Raising a lower bound a few operators at a time: the out-of-plane π electrons of formyl cyanide with its C3–N bond stretched to 2.00 Å

Formyl cyanide (C₂HNO, SMILES O=CC#N, with its heavy atoms numbered from the left), with its C3–N bond stretched from 1.14 to 2.00 Å. Bond lengths in Å: O–C2 1.20; C2–C3 1.45. We keep 4 electrons in 4 delocalized RHF/6-31G* orbitals, named by their main parts, and freeze the other 24. Filled in the mean field: 1 = p(O) + p(C2) + p(C3), 2 = p(O) − p(C3) − p(N). Empty: 3 = p(N), 4 = p(O) − p(C2) + p(C3).

Let a_p and b_p remove an up and a down electron from orbital p, and E_pq = a_p†a_q + b_p†b_q. Then H = Σ h_pq E_pq + ½ Σ (pq|rs) (E_pq E_rs − δ_qr E_ps) is defined by these rounded integrals, with h_pq = h_qp and (pq|rs) = (qp|rs) = (rs|pq). Any others are set to zero. That can drop small repulsion integrals, apart from their mean field, which we add to h. With that and the rounding, this H is only a model of the active space. Energies are in millihartree.
h11 = −1646, h22 = −1340, h33 = −828, h44 = −1196, h12 = −56, h13 = 19, h14 = −5, h23 = −153, h24 = −34, h34 = −94
(11|11) = 507, (11|22) = 331, (11|33) = 177, (11|44) = 467, (22|22) = 408, (22|33) = 275, (22|44) = 348, (33|33) = 622, (33|44) = 204, (44|44) = 497
(12|12) = 91, (13|13) = 15, (14|14) = 112, (23|23) = 58, (24|24) = 71, (34|34) = 33
(11|12) = 93, (11|13) = 15, (11|14) = 23, (11|23) = 68, (11|24) = 67, (11|34) = 68, (22|12) = −37, (22|13) = −14, (22|14) = 27, (22|23) = 48, (22|24) = −51, (22|34) = −8, (33|12) = −36, (33|13) = 12, (33|23) = −114, (33|24) = −15, (33|34) = −77, (44|12) = 35, (44|13) = −11, (44|14) = −41, (44|23) = 63, (44|24) = 29, (44|34) = 58
(12|13) = 31, (12|14) = 48, (12|23) = 6, (12|24) = 71, (12|34) = 34, (13|14) = 31, (13|23) = −7, (13|24) = 23, (13|34) = 3, (14|23) = 10, (14|24) = 21, (14|34) = −4, (23|24) = −6, (23|34) = 27, (24|34) = 30

E₀ is the lowest energy of this finite-basis H for N↑ = 2 up and N↓ = 2 down electrons. Write u_p = a_p†a_p and d_p = b_p†b_p for the occupations. ⟨H⟩ is linear in the moments, the expectation values of normal-ordered products, which make up the reduced density matrices (RDMs). As H is real, we can take the state to be real, so that a product and its adjoint have the same moment. We also average every state over exchanging up and down, so that ⟨d1⟩ = ⟨u1⟩ and so on. Minimizing ⟨H⟩ over all values of the moments that meet a chosen set of necessary conditions is a semidefinite program, and gives a lower bound (the variational 2-RDM method, or bootstrap).

The N-representability conditions that we impose are:
- Sum rules: ⟨(N↑ − 2)X⟩ = ⟨(N↓ − 2)X⟩ = 0, where X is 1, a_p†a_q or b_p†b_q.
- Products of occupations have the moments of some probability distribution over determinants. Any other moment has the box bounds ±0.5.
- The square O†O has ⟨O†O⟩ ≥ 0 for every real combination O of the operators in a chosen basis, so that their moment matrix ⟨A†B⟩ is positive semidefinite. It has a block for each way of changing N↑ and N↓, up to exchanging them: a†a (with b†b and 1), a†b, aa, ba, a†a†, a†b†, a and a†. Complete blocks give the P (pair), Q (hole pair) and G (particle–hole) conditions.

This H is small enough to diagonalize, so we do that first. To make a trial state, we take the main kets of the exact lowest state, and optimize and round their amplitudes. This trial state, which we don't normalize, gives an upper bound. In its kets, pq creates the singlet pair a_p†b_q† + a_q†b_p†, and pp creates a_p†b_p†.
ψ = 200|11 22⟩ − 26|11 23⟩ − 25|11 33⟩ − 23|22 44⟩ − 14|11 44⟩ − 11|13 24⟩ − 9|22 34⟩ − 6|14 22⟩ + 5|12 44⟩ − 5|14 23⟩ + 5|23 44⟩ + 4|11 34⟩ + 4|33 44⟩ − 3|22 33⟩
Its energy is U ≈ −3948.003, and its correlation energy, counted from its first ket, is 33. The orbitals hold 1.95, 1.92, 0.08 and 0.05 electrons. By the gap we mean U minus the lower bound, and by a gain or loss a rise or fall of the lower bound. We also solve with complete blocks beforehand, and use that bound and E₀ to judge our progress and decide when to stop.

We start with these operators in the basis:
Complete blocks: ba, a†a†
The bound is then −4529.

At each step we look for single operators or small groups that would rule out the current minimizer, and shortlist them, mainly by cheap estimates that use ψ. We try each candidate by solving again, and keep the one that raises the bound most per operator. Those that we show or work through are picked afterwards: the winner, and a sample that favours large gains and violations. Choices are made before rounding, and ties or very near ties are broken arbitrarily. Gains, losses and computed bounds follow from the rounded gaps, so a very small gain or loss shows as zero. Moments, matrix entries, weights and other diagnostics are each rounded from unrounded values, so they can disagree in the last digits, or show as zero when small. Numbers are computed in floating point unless they are called proved. Proved bounds are rounded outwards, and the windows between them come from the printed numbers, as do percentages. By the minimizer we mean the optimal moments, taken near their analytic centre if they aren't unique.

The dual solution is a certificate: it writes ⟨H⟩ as the bound plus nonnegative terms, such as weighted squares. A term's slack is its value in ψ, so the slacks add up to the gap and show where the bound, or ψ, falls short. In a tight certificate, an operator's square can therefore have a large weight only if the operator nearly annihilates ψ. A certificate's split into squares isn't unique, so squares that we quote in different places can come from different splits. If a square averages to −v at the minimizer, forcing it up to zero should raise the bound by about kv²/2, where k is its stiffness. A new operator often gains more than that, since it allows other squares too. One extra solve gives the stiffness of every square: 1/k = gᵀ(∇²Φ)⁻¹g, where g is the gradient of that average with respect to the independent moments, and Φ = −μ Σ log det is the interior-point solver's barrier, summed over the blocks and scalar inequalities, at the central path's point with μ = gap/200. These estimates can be a poor guide, so we leave them out at steps where box bounds account for much of the gap.

Step 1. The gap is 581. We try 22 candidates, and show 9.
Slack in each block or other part of the certificate, leaving out any that rounds to zero: box bounds 135, determinants 5, ba 422, a†a† 19.
Terms with most slack, taking at most one from each block: the square of b2a1 + b1a2 − 0.91 b2a2 + 0.77 b1a1 + … with weight 89 has 284; 266(0.5 + ⟨a1†b1†b2a2⟩) has 135.
The off-diagonal moments that lower the minimizer's energy most, relative to ψ, are ⟨a2†a3⟩ = 0.23 (−0.11 in ψ; coefficient −612 in ⟨H⟩, counting every term with this moment), ⟨d1a1†a2⟩ = −0.45 (0.00 in ψ; coefficient 372 in ⟨H⟩) and ⟨a1†b1†b2a2⟩ = −0.5 (0.01 in ψ; coefficient 182 in ⟨H⟩).
add | lowest eigenvector of the enlarged matrix | eigenvalue −v | eigenvector's square in ψ | k | kv²/2 | gain
a1†a2, b2†b4 | 0.7 b2†b4 + 0.7 a1†a2 | −0.23 | 0.013 | 4200 | 111 | 68
a2†a1, a2†a4, b1†b2 | 0.7 b1†b2 + 0.6 a2†a1 + 0.4 a2†a4 | −0.48 | 0.030 | 4500 | 518 | 161
a2†a1, b1†b2 | 0.7 a2†a1 + 0.7 b1†b2 | −0.41 | 0.038 | 5400 | 454 | 104
a1†b1, a1†b2, a2†b2 | 0.7 a1†b2 + 0.5 a2†b2 − 0.5 a1†b1 | −0.66 | 0.026 | 1800 | 392 | 174
a1†b2, a2†b1 | 0.7 a1†b2 − 0.7 a2†b1 | −0.43 | 0.035 | 5100 | 471 | 114
a1†b1†, a1†b2† | 0.7 a1†b1† + 0.7 a1†b2† | −0.44 | 0.017 | 1500 | 145 | 126
a1†b1†, a1†b2†, a2†b1† | 0.7 a1†b1† + 0.5 a1†b2† + 0.5 a2†b1† | −0.72 | 0.021 | 2200 | 570 | 213
a1†b1†, a2†b2† | 0.7 a1†b1† + 0.7 a2†b2† | −0.50 | 0.026 | 8100 | 1013 | 133
a1†b2†, a2†b1†, a2†b2† | 0.7 a2†b2† − 0.5 a1†b2† − 0.5 a2†b1† | −0.73 | 0.013 | 1100 | 293 | 144
We keep a1†b1†, a1†b2† and a2†b1†. Since a1†b1† puts an electron into the nearly full orbital 1, it nearly annihilates ψ, and its square averages to only 0.018 there. The new certificate has a1†b1† in the square of a1†b1† + 0.69 a1†b2† + 0.69 a2†b1†, with weight 182.

In tables, O combines the new operators, and perhaps some already in the basis, so that its square has a negative average at the minimizer.

Step 2. The gap is 368. We try 22 candidates, and show 9.
Off the diagonal, the energy is lowered most by ⟨a2†a3⟩ = 0.21 (−0.11 in ψ; coefficient −612 in ⟨H⟩), ⟨a1†b1†b2a2⟩ = −0.5 (0.01 in ψ; coefficient 182 in ⟨H⟩), ⟨a1†b4†b2a2⟩ = −0.27 (0.00 in ψ; coefficient 284 in ⟨H⟩) and ⟨a1†b1†b4a2⟩ = −0.29 (−0.01 in ψ; coefficient 192 in ⟨H⟩).
The minimizer has ⟨a1†b1†b2a2⟩ = −0.5 (0.01 in ψ; coefficient 182 in ⟨H⟩), ⟨u2d2⟩ = 0.52 (0.94 in ψ), ⟨u1⟩ = 0.87, ⟨u2⟩ = 0.76 and ⟨u1d1⟩ = 0.81. For O = a2†b2† + 0.9 a1†b1†,
⟨O†O⟩ = [1 − 2⟨u2⟩ + ⟨u2d2⟩] + 0.81[1 − 2⟨u1⟩ + ⟨u1d1⟩] + 1.8⟨a1†b1†b2a2⟩ = 0.00 + 0.06 − 0.90 = −0.84, against 0.048 in ψ.
Adding a2†b2† gains 97.
Other candidates:
add | O | ⟨O†O⟩ | in ψ | gain
a2†a1, b1†b2 | b1†b2 + 0.9 a2†a1 | −0.59 | 0.067 | 55
a1†b2, a2†b1 | a1†b2 − 0.9 a2†b1 | −0.64 | 0.061 | 65
a1†b2, a2†b1, a4†b2 | a1†b2 − 0.9 a2†b1 + 0.5 a4†b2 | −1.0 | 0.32 | 97
a2†b4† | a1†b1† + 0.8 a2†b4† | −0.25 | 0.030 | 49
a3†b1† | a1†b2† + 0.9 a3†b1† | −0.29 | 0.018 | 30
a3†b4† | a1†b2† + 0.8 a1†b1† + 0.2 a3†b4† | −0.038 | 0.029 | 3
a4†b2† | a1†b1† + 0.8 a4†b2† | −0.25 | 0.030 | 49
a4†b3† | a2†b1† + 0.8 a1†b1† + 0.2 a4†b3† | −0.038 | 0.029 | 3
We keep a2†b2†. Since a2†b2† puts an electron into the nearly full orbital 2, it nearly annihilates ψ, and its square averages to only 0.020 there. The new certificate has a2†b2† in the square of a2†b2† + 0.67 a1†b1† − 0.24 a1†b2† − 0.24 a2†b1†, with weight 143, and its cross terms with a2†b2† supply −139 of the coefficient −148 of ⟨d2a1†a2⟩ in ⟨H⟩.

Step 3. The gap is 271.1. We try 22 candidates, and show 9.
Off the diagonal, the energy is lowered most by ⟨a2†a3⟩ = 0.20 (−0.11 in ψ; coefficient −612 in ⟨H⟩), ⟨a1†b4†b2a2⟩ = −0.21 (0.00 in ψ; coefficient 284 in ⟨H⟩), ⟨a1†b2†b4a2⟩ = −0.18 (−0.01 in ψ; coefficient 284 in ⟨H⟩) and ⟨d1a2†a4⟩ = −0.14 (0.00 in ψ; coefficient 268 in ⟨H⟩).
The minimizer has ⟨a1†b4†b2a2⟩ = −0.21 (0.00 in ψ; coefficient 284 in ⟨H⟩), ⟨u2⟩ = 0.70 (0.96 in ψ), ⟨u2d4⟩ = 0.16 (0.02 in ψ), ⟨u4⟩ = 0.22 and ⟨u1d2⟩ = 0.64. For O = a1†b2 − a2†b4,
⟨O†O⟩ = [⟨u2⟩ − ⟨u1d2⟩] + [⟨u4⟩ − ⟨u2d4⟩] + 2⟨a1†b4†b2a2⟩ = 0.06 + 0.06 − 0.42 = −0.30, against 0.021 in ψ.
Adding a1†b2 and a2†b4 would give the enlarged matrix the lowest eigenvalue −0.15, whose eigenvector's square has stiffness 3500, which suggests a gain of 39. They gain 27.6.
Other candidates:
add | eigenvector | −v | in ψ | k | kv²/2 | gain
a1†b2, a2†b4, a3†b1 | 0.7 a1†b2 − 0.6 a2†b4 − 0.2 a3†b1 | −0.20 | 0.070 | 3600 | 72 | 46.6
a1†b3† | 0.7 a1†b3† + 0.5 a2†b1† + 0.5 a1†b1† + 0.2 a1†b2† + … | −0.25 | 0.016 | 1200 | 38 | 29.4
a1†b3†, a1†b4†, a3†b1† | 0.5 a1†b4† + 0.4 a1†b1† + 0.4 a1†b3† + 0.4 a1†b2† + … | −0.47 | 0.013 | 1100 | 121 | 127.9
a1†b3†, a3†b1†, a4†b1† | 0.5 a4†b1† + 0.4 a1†b1† + 0.4 a3†b1† + 0.4 a1†b3† + … | −0.47 | 0.013 | 1100 | 121 | 127.9
a1†b4† | 0.7 a1†b4† + 0.4 a1†b1† + 0.4 a2†b2† + 0.3 a1†b2† + … | −0.29 | 0.011 | 1800 | 76 | 69.6
a2†b3† | 0.6 a1†b1† + 0.6 a2†b3† + 0.4 a2†b2† − 0.3 a2†b1† + … | −0.18 | 0.010 | 1500 | 24 | 18.6
a4†b1† | 0.7 a4†b1† + 0.4 a1†b1† + 0.4 a2†b2† + 0.3 a2†b1† + … | −0.29 | 0.011 | 1800 | 76 | 69.6
a4†b3† | 0.7 a1†b1† + 0.6 a2†b1† + 0.3 a4†b3† + 0.1 a2†b2† + … | −0.059 | 0.058 | 3900 | 6.8 | 8.0
We keep a1†b4†.

Step 4. The gap is 201.5. We try 22 candidates, and show 7.
Terms with most slack: the square of b1a1 + 0.82 b4a2 + 0.82 b2a4 + 0.67 b4a4 + … with weight 74 has 78; the square of a1†a3† − 0.66 a1†a2† − 0.42 a3†a4† − 0.13 a2†a3† + … with weight 95 has 17.
Off the diagonal, the energy is lowered most by ⟨a2†a3⟩ = 0.18 (−0.11 in ψ; coefficient −612 in ⟨H⟩), ⟨d3a2†a3⟩ = 0.13 (0.02 in ψ; coefficient −456 in ⟨H⟩) and ⟨a1†b2†b4a2⟩ = −0.18 (−0.01 in ψ; coefficient 284 in ⟨H⟩).
The minimizer has ⟨a1†b1†b3a2⟩ = −0.39 (0.00 in ψ; coefficient 124 in ⟨H⟩), ⟨u1⟩ = 0.89, ⟨u2⟩ = 0.66, ⟨u3⟩ = 0.32, ⟨u1d1⟩ = 0.82 and ⟨u2d3⟩ = 0.23. For O = a1†b1† + 0.8 a3†b2†,
⟨O†O⟩ = [1 − 2⟨u1⟩ + ⟨u1d1⟩] + 0.64[1 − ⟨u2⟩ − ⟨u3⟩ + ⟨u2d3⟩] + 1.6⟨a1†b1†b3a2⟩ = 0.04 + 0.16 − 0.62 = −0.42, against 0.027 in ψ.
Adding a3†b2† would give eigenvalue −0.33 and stiffness 2200, so we expect 120. It gains 57.4.
Other candidates:
add | eigenvector | −v | in ψ | k | kv²/2 | gain
a1†a3, b2†b1 | 0.8 a1†a3 + 0.6 b2†b1 | −0.23 | 0.015 | 2200 | 58 | 33.9
a1†b3, a2†b1 | 0.8 a1†b3 − 0.6 a2†b1 | −0.25 | 0.011 | 2800 | 88 | 45.2
a1†b3† | 0.7 a1†b3† + 0.6 a2†b1† + 0.4 a1†b1† + 0.2 a1†b4† + … | −0.37 | 0.013 | 1100 | 75 | 57.9
a2†b3† | 0.7 a1†b1† + 0.6 a2†b3† − 0.3 a2†b1† + 0.3 a2†b2† + … | −0.33 | 0.011 | 2200 | 120 | 57.2
a3†b1† | 0.7 a3†b1† + 0.6 a1†b2† + 0.4 a1†b1† + 0.2 a1†b4† + … | −0.37 | 0.015 | 1100 | 75 | 49.7
a3†b4† | 0.8 a1†b1† + 0.4 a1†b2† + 0.2 a3†b4† − 0.2 a1†b4† + … | −0.040 | 0.051 | 6300 | 5.0 | 7.3
We keep a1†b3†. The new certificate has a1†b3† in the square of a1†b1† + 0.89 a2†b1† + 0.67 a1†b4† + 0.48 a1†b2† + 0.39 a1†b3† + …, with weight 188, and its cross terms with a1†b3† supply 71 of the coefficient 272 of ⟨d1a2†a3⟩ in ⟨H⟩.

Step 5. The gap is 143.6. We try 22 candidates.
Slack by part: determinants 1, ba 109, a†a† 21, a†b† 13.
Terms with most slack: the square of b4a2 + b2a4 + 0.97 b1a1 + 0.94 b4a4 + … with weight 63 has 62; the square of a1†a2† + 0.93 a2†a4† + 0.72 a2†a3† + 0.58 a3†a4† + … with weight 46 has 20.
As a check, we then solve for each operator not yet in block a†b†, with these gains: a2†b3† → 41.6; a2†b4† → 42.4; a3†b1† → 0.4; a3†b2† → 40.9; a3†b3† → 11.3; a3†b4† → 6.8; a4†b1† → 0.8; a4†b2† → 32.3; a4†b3† → 11.2; a4†b4† → 13.0.
The best of these is also the best of our candidates. We keep a2†b4†. The new certificate has a2†b4† in the square of a1†b2† + 0.73 a1†b1† + 0.6 a2†b4† + 0.49 a2†b1† + …, with weight 155, and its cross terms with a2†b4† supply 185 of the coefficient 284 of ⟨a1†b2†b4a2⟩ in ⟨H⟩.

Step 6. The gap is 101.2. We try 22 candidates, and show 6.
The minimizer has ⟨a1†b1†b3a2⟩ = −0.38 (0.00 in ψ; coefficient 124 in ⟨H⟩), ⟨u1d1⟩ = 0.77 (0.97 in ψ), ⟨u3⟩ = 0.32 (0.04 in ψ), ⟨u1⟩ = 0.86, ⟨u2⟩ = 0.69 and ⟨u2d3⟩ = 0.18. For O = a1†b1† + 0.8 a3†b2†,
⟨O†O⟩ = [1 − 2⟨u1⟩ + ⟨u1d1⟩] + 0.64[1 − ⟨u2⟩ − ⟨u3⟩ + ⟨u2d3⟩] + 1.6⟨a1†b1†b3a2⟩ = 0.05 + 0.11 − 0.61 = −0.45, against 0.027 in ψ.
Adding a3†b2† would give eigenvalue −0.36 and stiffness 1500, so we expect 97. It gains 43.3.
Other candidates:
add | eigenvector | −v | in ψ | k | kv²/2 | gain
a1†a3, b2†b1, b4†b1 | 0.8 a1†a3 + 0.6 b2†b1 + 0.2 b4†b1 | −0.27 | 0.038 | 1800 | 66 | 24.8
a2†a1, b1†b3 | 0.8 b1†b3 + 0.6 a2†a1 | −0.22 | 0.015 | 1900 | 46 | 21.9
a1†b3, a2†b1 | 0.7 a1†b3 − 0.7 a2†b1 | −0.22 | 0.015 | 2200 | 53 | 22.9
a2†b3† | 0.6 a2†b3† + 0.6 a1†b1† + 0.4 a2†b2† − 0.09 a1†b3† + … | −0.36 | 0.012 | 1600 | 104 | 44.6
a4†b1† | 0.6 a4†b1† + 0.5 a1†b3† + 0.4 a1†b4† + 0.3 a2†b1† + … | −0.088 | 0.0043 | 2700 | 10 | 11.6
We keep a2†b3†. The new certificate has a2†b3† in the square of a1†b1† + 0.56 a2†b2† + 0.4 a2†b3† + 0.23 a2†b1† + …, with weight 155, and its cross terms with a2†b3† supply all of the coefficient 124 of ⟨a1†b1†b3a2⟩ in ⟨H⟩.

Step 7. The gap is 56.6. We try 22 candidates, and show 10.
Terms with most slack: the square of b4a4 + 0.37 b1a1 + 0.34 b3a3 + 0.25 b2a2 + … with weight 264 has 21; the square of a1†a2† − 0.48 a1†a3† + 0.29 a2†a4† + 0.24 a3†a4† + … with weight 112 has 7.
(a) The minimizer has ⟨u2⟩ = 0.818 (0.96 in ψ), ⟨a2†a4⟩ = 0.066 (0.00 in ψ; coefficient −136 in ⟨H⟩), ⟨u4⟩ = 0.119, ⟨u1d2⟩ = 0.792, ⟨u1d4⟩ = 0.057 and ⟨d1a2†a4⟩ = 0.017. For O = a1†b2 − 0.7 a1†b4,
⟨O†O⟩ = [⟨u2⟩ − ⟨u1d2⟩] + 0.49[⟨u4⟩ − ⟨u1d4⟩] − 1.4[⟨a2†a4⟩ − ⟨d1a2†a4⟩] = 0.0260 + 0.0304 − 0.0686 = −0.0122, against 0.025 in ψ.
Adding a1†b2 and a1†b4 would give eigenvalue −0.0086 and stiffness 4300, so we expect 0.2. They gain 0.1.
(b) The minimizer has ⟨u1d1⟩ = 0.840 (0.97 in ψ), ⟨u2d2⟩ = 0.73 (0.94 in ψ), ⟨a1†b1†b4a4⟩ = −0.197 (−0.11 in ψ; coefficient 224 in ⟨H⟩), ⟨u1⟩ = 0.903, ⟨u4d4⟩ = 0.08, ⟨a1†b1†b2a2⟩ = −0.039 and ⟨a2†b2†b4a4⟩ = −0.12. For O = a1†b1† + 0.5 a2†b2† + 0.3 a4†b4†,
⟨O†O⟩ = [1 − 2⟨u1⟩ + ⟨u1d1⟩] + 0.25[1 − 2⟨u2⟩ + ⟨u2d2⟩] + 0.09[1 − 2⟨u4⟩ + ⟨u4d4⟩] + ⟨a1†b1†b2a2⟩ + 0.6⟨a1†b1†b4a4⟩ + 0.3⟨a2†b2†b4a4⟩ = 0.034 + 0.024 + 0.076 − 0.039 − 0.118 − 0.036 = −0.059, against 0.029 in ψ.
Adding a4†b4† would give eigenvalue −0.055 and stiffness 6400, so we expect 10. It gains 11.3.
Gains from other candidates: a1†a3, a4†a2 and b1†b3 → 0.7; a1†a3, b1†b3 and b4†b2 → 0.7; a1†b1, a1†b2 and a3†b3 → 0.2; a1†b1, a2†b1 and a3†b4 → 1.2; a3†b1† → 3.7; a3†b2† → 0.8; a3†b4† → 4.7; a4†b1† → 10.2.
We keep a4†b4†. To see why a1†b1† and a4†b4† go together, note that a1†b1†|22 44⟩ = a4†b4†|11 22⟩. These kets have amplitudes −23 and 200 in ψ, so they cancel in a1†b1† + 0.12 a4†b4†. Its square averages to 0.0041 in ψ, against 0.018 for a1†b1† alone. The new certificate has a4†b4† in the square of a1†b1† + 0.49 a2†b2† + 0.33 a1†b4† + 0.19 a4†b4† + …, with weight 252, and its cross terms with a4†b4† supply 93 of the coefficient 224 of ⟨a1†b1†b4a4⟩ in ⟨H⟩.

Step 8. The gap is 45.3. We try 22 candidates, and show 8.
Off the diagonal, the energy is lowered most by ⟨d1a1†a2⟩ = −0.08 (0.00 in ψ; coefficient 372 in ⟨H⟩), ⟨a2†a3⟩ = −0.06 (−0.11 in ψ; coefficient −612 in ⟨H⟩) and ⟨d2a2†a4⟩ = 0.10 (0.00 in ψ; coefficient −204 in ⟨H⟩).
The minimizer has ⟨u2⟩ = 0.809 (0.96 in ψ), ⟨a1†b2†b1a2⟩ = 0.066 (0.00 in ψ; coefficient 182 in ⟨H⟩), ⟨u4⟩ = 0.11, ⟨u1u2⟩ = 0.784, ⟨u1u4⟩ = 0.03, ⟨a2†a4⟩ = 0.06, ⟨u1a2†a4⟩ = 0.05 and ⟨a1†b2†b1a4⟩ = −0.05. For O = a1†a2 − 0.9 b1†b2 + 0.5 b1†b4,
⟨O†O⟩ = 1.81[⟨u2⟩ − ⟨u1u2⟩] + 0.25[⟨u4⟩ − ⟨u1u4⟩] − 1.8⟨a1†b2†b1a2⟩ + ⟨a1†b2†b1a4⟩ − 0.9[⟨a2†a4⟩ − ⟨u1a2†a4⟩] = 0.045 + 0.020 − 0.119 − 0.050 − 0.009 = −0.113, against 0.036 in ψ.
Adding a1†a2, b1†b2 and b1†b4 would give eigenvalue −0.058 and stiffness 1500, so we expect 2.5. They gain 1.6.
Other candidates:
add | eigenvector | −v | in ψ | k | kv²/2 | gain
a1†a2, b2†b4 | 0.9 a1†a2 + 0.5 b2†b4 | −0.012 | 0.017 | 4900 | 0.4 | 0.5
a1†b1, a3†b4 | 0.8 a3†b4 − 0.6 a1†b1 | −0.019 | 0.015 | 1600 | 0.3 | 0.3
a1†b2, a1†b4 | 0.8 a1†b2 − 0.6 a1†b4 | −0.019 | 0.017 | 4200 | 0.8 | 0.9
a3†b1† | 0.7 a3†b1† + 0.6 a1†b3† + 0.4 a1†b4† + 0.2 a2†b2† + … | −0.10 | 0.022 | 530 | 2.7 | 3.9
a3†b4† | 0.8 a1†b1† + 0.5 a1†b2† + 0.3 a3†b4† − 0.1 a2†b1† + … | −0.063 | 0.040 | 3900 | 7.7 | 10.1
a4†b1† | 0.7 a4†b1† + 0.5 a1†b4† + 0.4 a1†b3† + 0.3 a2†b2† + … | −0.086 | 0.0029 | 2700 | 10 | 11.1
a4†b3† | 0.8 a1†b1† + 0.5 a2†b1† + 0.3 a4†b3† + 0.1 a2†b3† + … | −0.064 | 0.042 | 4500 | 9.2 | 10.3
We keep a4†b1†. The new certificate has a4†b1† in the square of a4†b1† + 0.89 a1†b4† + 0.54 a1†b3† + 0.51 a1†b2† + …, with weight 106, and its cross terms with a4†b1† supply 188 of the coefficient 224 of ⟨a1†b4†b1a4⟩ in ⟨H⟩.

Step 9. The gap is 34.2. We try 22 candidates, and show 10.
Slack by part: determinants 1.5, ba 17.4, a†a† 8.1, a†b† 7.2.
Terms with most slack: the square of b4a4 + 0.64 b3a3 + 0.34 b4a3 + 0.34 b3a4 + … with weight 174 has 7; the square of a1†a2† − 0.5 a1†a3† + 0.38 a1†a4† + 0.24 a2†a4† + … with weight 131 has 6; the square of a2†b2† + 0.57 a1†b4† − 0.43 a2†b4† + 0.4 a1†b3† + … with weight 128 has 3.1.
(a) The minimizer has ⟨d1a1†a2⟩ = −0.04 (0.00 in ψ; coefficient 372 in ⟨H⟩) and ⟨u1d2⟩ = 0.87 (0.94 in ψ). For A = a1†b1†, B = a1†b2† and C = a3†b4†,
⟨A†A⟩ = 1 − 2⟨u1⟩ + ⟨u1d1⟩ = 0.048
⟨A†B⟩ = −⟨a1†a2⟩ + ⟨d1a1†a2⟩ = −0.025, ⟨B†B⟩ = 1 − ⟨u1⟩ − ⟨u2⟩ + ⟨u1d2⟩ = 0.048
⟨A†C⟩ = ⟨a1†b1†b4a3⟩ = −0.133, ⟨B†C⟩ = ⟨a1†b2†b4a3⟩ = −0.146, ⟨C†C⟩ = 1 − ⟨u3⟩ − ⟨u4⟩ + ⟨u3d4⟩ = 0.87
So O = A + B + 0.3C has ⟨O†O⟩ = −0.043, against 0.063 in ψ.
Adding a3†b4† would give eigenvalue −0.036 and stiffness 6100, so we expect 4.0. It gains 6.2.
(b) The minimizer has ⟨a1†a2†a4a3⟩ = −0.20 (−0.03 in ψ; coefficient 52 in ⟨H⟩), ⟨a1†b3†b1a3⟩ = −0.043 (0.00 in ψ; coefficient 30 in ⟨H⟩), ⟨a1†b2†b4a3⟩ = −0.15 (−0.05 in ψ; coefficient 92 in ⟨H⟩), ⟨u2⟩ = 0.89, ⟨u3⟩ = 0.111, ⟨u1u3⟩ = 0.054 and ⟨u2u4⟩ = 0.00. For O = b1†b3 + 0.9 a1†a3 + 0.4 b4†b2,
⟨O†O⟩ = 1.81[⟨u3⟩ − ⟨u1u3⟩] + 0.16[⟨u2⟩ − ⟨u2u4⟩] + 1.8⟨a1†b3†b1a3⟩ + 0.8⟨a1†a2†a4a3⟩ + 0.72⟨a1†b2†b4a3⟩ = 0.103 + 0.142 − 0.077 − 0.160 − 0.108 = −0.100, against 0.11 in ψ.
Adding a1†a3, b1†b3 and b4†b2 would give eigenvalue −0.050 and stiffness 870, so we expect 1.1. They gain 1.0.
(c) The minimizer has ⟨u3u4⟩ = 0.055 (0.00 in ψ), ⟨a3†b3†b4a4⟩ = 0.032 (0.010 in ψ; coefficient 66 in ⟨H⟩) and ⟨u4⟩ = 0.064. For O = a3†a4 − 0.5 b4†b3,
⟨O†O⟩ = [⟨u4⟩ − ⟨u3u4⟩] + 0.25[⟨u3⟩ − ⟨u3u4⟩] − ⟨a3†b3†b4a4⟩ = 0.0090 + 0.0140 − 0.0320 = −0.0090, against 0.024 in ψ.
Adding a3†a4 and b4†b3 would give eigenvalue −0.0071 and stiffness 3000, so we expect 0.1. They gain 0.1.
Gains from other candidates: a1†b1 and a1†b2 → 0.3; a2†b3, a3†b2 and a4†b1 → 0.2; a3†b4 and a4†b4 → 0.1; a3†b1† → 1.9; a3†b3† → 3.6; a4†b2† → 2.0; a4†b3† → 6.1.
We keep a3†b4†. The new certificate has a3†b4† in the square of a1†b1† + 0.79 a1†b2† + 0.27 a2†b4† + 0.15 a3†b4† + …, with weight 203, and its cross terms with a3†b4† supply 63 of the coefficient 124 of ⟨a1†b1†b4a3⟩ in ⟨H⟩.

Step 10. The gap is 27.98. We try 22 candidates.
Off the diagonal, the energy is lowered most by ⟨a1†b1†b4a4⟩ = −0.18 (−0.11 in ψ; coefficient 224 in ⟨H⟩), ⟨d1a2†a3⟩ = −0.16 (−0.11 in ψ; coefficient 272 in ⟨H⟩), ⟨d2a2†a4⟩ = 0.06 (0.00 in ψ; coefficient −204 in ⟨H⟩) and ⟨d3a2†a3⟩ = 0.039 (0.015 in ψ; coefficient −456 in ⟨H⟩).
As a check, we then solve for each operator not yet in block a†b†, with these gains: a3†b1† → 0.39; a3†b2† → 0.22; a3†b3† → 2.28; a4†b2† → 0.59; a4†b3† → 0.67.
The best of these is also the best of our candidates. We keep a3†b3†, which puts a pair into p(N). Note that a2†b2†|11 33⟩ = a3†b3†|11 22⟩. These kets have amplitudes −25 and 200 in ψ, so they cancel in a2†b2† + 0.12 a3†b3†. Its square averages to 0.0054 in ψ, against 0.020 for a2†b2† alone. The new certificate has a3†b3† in the square of a2†b2† + 0.44 a1†b1† + 0.4 a1†b4† + 0.16 a3†b3† + …, with weight 165, and its cross terms with a3†b3† supply 52 of the coefficient 116 of ⟨a2†b2†b3a3⟩ in ⟨H⟩.

Step 11. The gap is 25.70. We try 21 candidates, and show 5.
Gains from some candidates: a1†a3, a4†a2, b1†b3 and b4†b2 → 2.53; a1†a4, a3†a2, b2†b3 and b4†b1 → 4.42; a1†b4, a2†b3, a3†b2 and a4†b1 → 1.79; a4†b2† → 0.41; a4†b3† → 0.59.
A larger group can help where its members can't. So when progress is slow, we may also add many of a block's operators at once, and repeatedly drop those that the certificate needs least. Of the groups along the way that are small enough for one step (never over 14) and keep over 15% of the gain that the pruning starts with, we take the one that gains most per operator. Blocks that are hardly violated or lack fewer than four operators are left out. A dash means that the operators added gain too little to be worth pruning, or that pruning left no such group.
block | lowest eigenvalue if complete | missing operators | gain from all | group left by pruning | its gain | per operator
a†a | −0.14 | 33 | 18.81 | a2†a4, a3†a1, b2†b1, b2†b4 | 4.98 | 1.25
a†b | −0.087 | 16 | 8.77 | a1†b1, a1†b2, a1†b4, a2†b1, a2†b2, a2†b3, a3†b3, a4†b1, a4†b4 | 5.65 | 0.63
a†b† | −0.013 | 4 | 1.06 | – | – | –
We keep a2†a4, a3†a1, b2†b1 and b2†b4.

Step 12. The gap is 20.72. We try 39 candidates, and show 10.
Terms with most slack: the square of a2†a4 + 0.89 b2†b1 + 0.81 b2†b4 + 0.29 a3†a1 with weight 64 has 5; the square of b4a4 + 0.78 b4a2 + 0.78 b2a4 + 0.53 b4a3 + … with weight 96 has 2.8.
Off the diagonal, the energy is lowered most by ⟨d2a2†a4⟩ = 0.07 (0.00 in ψ; coefficient −204 in ⟨H⟩), ⟨a1†a2†a4a3⟩ = −0.20 (−0.03 in ψ; coefficient 52 in ⟨H⟩) and ⟨a2†b2†b4a4⟩ = −0.12 (−0.06 in ψ; coefficient 142 in ⟨H⟩).
add | eigenvector | −v | in ψ | k | kv²/2 | gain
a1†a3, a4†a2 | 0.6 a1†a3 + 0.6 b2†b4 + 0.4 b2†b1 + 0.2 a4†a2 + … | −0.037 | 0.033 | 3100 | 2.1 | 2.70
a1†a3, a4†a2, b3†b1 | 0.7 b2†b4 + 0.5 a1†a3 + 0.3 a2†a4 + 0.2 b2†b1 + … | −0.055 | 0.052 | 1700 | 2.6 | 3.73
a2†a1 | 0.6 a2†a4 + 0.5 b2†b1 + 0.5 a2†a1 + 0.4 b2†b4 + … | −0.010 | 0.027 | 3400 | 0.17 | 0.41
b1†b2 | 0.6 a2†a4 + 0.6 b1†b2 + 0.3 b2†b1 + 0.3 b2†b4 + … | −0.010 | 0.029 | 12000 | 0.60 | 1.07
b1†b3 | 0.7 a2†a4 + 0.5 b2†b1 + 0.5 b2†b4 + 0.2 b1†b3 + … | −0.0024 | 0.031 | 36000 | 0.10 | 0.22
b1†b3, b4†b2 | 0.7 a2†a4 + 0.6 b1†b3 + 0.2 b4†b2 + 0.2 a3†a1 + … | −0.039 | 0.047 | 1900 | 1.4 | 2.25
b3†b1 | 0.7 b2†b4 + 0.7 a2†a4 + 0.2 a3†a1 + 0.2 b3†b1 + … | −0.024 | 0.054 | 1400 | 0.40 | 1.21
b3†b4 | 0.6 a2†a4 + 0.6 b2†b1 + 0.4 b2†b4 + 0.3 b3†b4 + … | −0.0022 | 0.026 | 9700 | 0.02 | 0.06
a3†b1† | 0.6 a3†b1† + 0.6 a1†b3† + 0.3 a1†b4† + 0.3 a4†b1† + … | −0.020 | 0.020 | 1100 | 0.22 | 0.62
a4†b3† | 0.7 a1†b1† + 0.4 a2†b1† + 0.3 a2†b3† + 0.1 a4†b3† + … | −0.012 | 0.0069 | 15000 | 1.1 | 1.89
We keep a4†b3†.

Steps 13 to 21, showing only what we keep:
step | gap | add | O | ⟨O†O⟩ | in ψ | gain
13 | 18.83 | b3†b1 | a2†a4 + b2†b4 + 0.3 a3†a1 + 0.3 b3†b1 | −0.056 | 0.10 | 1.59
14 | 17.24 | a4†a2 | b2†b4 + 0.6 b2†b1 + 0.5 a2†a4 + 0.2 a3†a1 + 0.16 a4†a2 + 0.14 b3†b1 | −0.016 | 0.056 | 1.30
15 | 15.94 | b1†b2 | a2†a4 + b1†b2 + 0.8 b2†b1 + 0.5 b2†b4 + 0.2 a3†a1 + 0.1 a4†a2 | −0.018 | 0.058 | 1.14
16 | 14.80 | a1†a3 | b2†b4 + 0.7 a1†a3 + 0.4 b2†b1 + 0.2 a4†a2 + 0.1 b3†b1 | −0.011 | 0.032 | 0.81
17 | 13.99 | d1, d2 | a2†a4 + 0.9 b1†b2 + 0.8 d1 − 0.8 d2 + 0.4 b2†b4 + 0.2 a3†a1 | −0.010 | 0.067 | 2.02
18 | 11.97 | a2†a1 | a2†a1 + b2†b1 + 0.8 a2†a4 + 0.8 b2†b4 | −0.020 | 0.063 | 0.74
19 | 11.23 | b4†b2 | (no short one found with round coefficients and a sizeable violation) | – | – | 0.70
20 | 10.53 | d3 | (no short one found with round coefficients and a sizeable violation) | – | – | 0.66
21 | 9.87 | a1†a4, b4†b1 | a1†a4 + 0.3 b2†b4 + 0.16 b4†b1 + 0.1 b3†b1 | −0.0049 | 0.0082 | 0.73

With 28 operators added, the bound is −3957.14 and the gap is 9.14. We stop here to keep the program small.

To judge what completing one block would gain, we can add up kv²/2 over the negative eigenvectors that it would have at the last minimizer:
block | lowest eigenvalue | Σ kv²/2 | gain
a†a | −0.032 | 1.1 | 2.62
a†b | −0.036 | 1.0 | 1.30
aa | 0 | 0 | 0.00
a†b† | −0.0052 | 0.04 | 0.32
Completing every block, which gives all of P, Q and G, would leave a gap of 3.56. Adding the T1 and T2 conditions as well, ⟨O†O + OO†⟩ ≥ 0 for every cubic O, would leave 0.273.

To see which of the first 18 choices still matter, we take each out of the final basis in turn:
operators | gain when added | loss if removed now
a1†b1†, a1†b2†, a2†b1† | 213 | 74.2
a2†b2† | 97 | 9.23
a1†b4† | 69.6 | 4.83
a1†b3† | 57.9 | 6.21
a2†b4† | 42.4 | 6.56
a2†b3† | 44.6 | 1.44
a4†b4† | 11.3 | 9.76
a4†b1† | 11.1 | 1.63
a3†b4† | 6.2 | 0.55
a3†b3† | 2.28 | 2.57
a2†a4, a3†a1, b2†b1, b2†b4 | 4.98 | 12.79
a4†b3† | 1.89 | 2.00
b3†b1 | 1.59 | 1.38
a4†a2 | 1.30 | 1.62
b1†b2 | 1.14 | 0.47
a1†a3 | 0.81 | 1.77
d1, d2 | 2.02 | 2.64
a2†a1 | 0.74 | 1.21

The sum-of-squares certificate for the conditions that we chose, rounded to rational numbers and verified in exact arithmetic, proves E₀ ≥ −3957.15. These are some of its main squares:
weight | operator | slack
528 | b3a3 − 0.3 b3a2 − 0.3 b2a3 − 0.17 b4a3 + … | 0.2
308 | a1†b1† + 0.32 a2†b1† + 0.3 a1†b2† + 0.25 a2†b2† + … | 0.6
255 | b4a4 + 0.19 b4a3 + 0.19 b3a4 + 0.17 b1a1 + … | 1.4
111 | a2†b2† − 0.49 a2†b1† − 0.45 a1†b2† − 0.37 a2†b4† + … | 0.4
97 | b2†b4 + 0.86 a2†a4 + 0.52 a1†a4 + 0.52 a1†a3 + … | 2.5
74 | b2a4 + 0.47 b1a4 + 0.38 b4a3 + 0.35 b1a3 + … | 0.5
Note that b4a4|22 44⟩ = b1a1|11 22⟩. These kets have amplitudes −23 and 200 in ψ, so they cancel in b4a4 + 0.12 b1a1. Its square averages to 0.0059 in ψ, against 0.019 for b4a4 alone.

With the trial state, we have proved −3957.15 ≤ E₀ ≤ −3948.00, a window of 9.15, or 28% of ψ's correlation energy. Our earlier diagonalization gave E₀ ≈ −3948.28, so the lower bound is off by 8.87 and the upper by 0.28.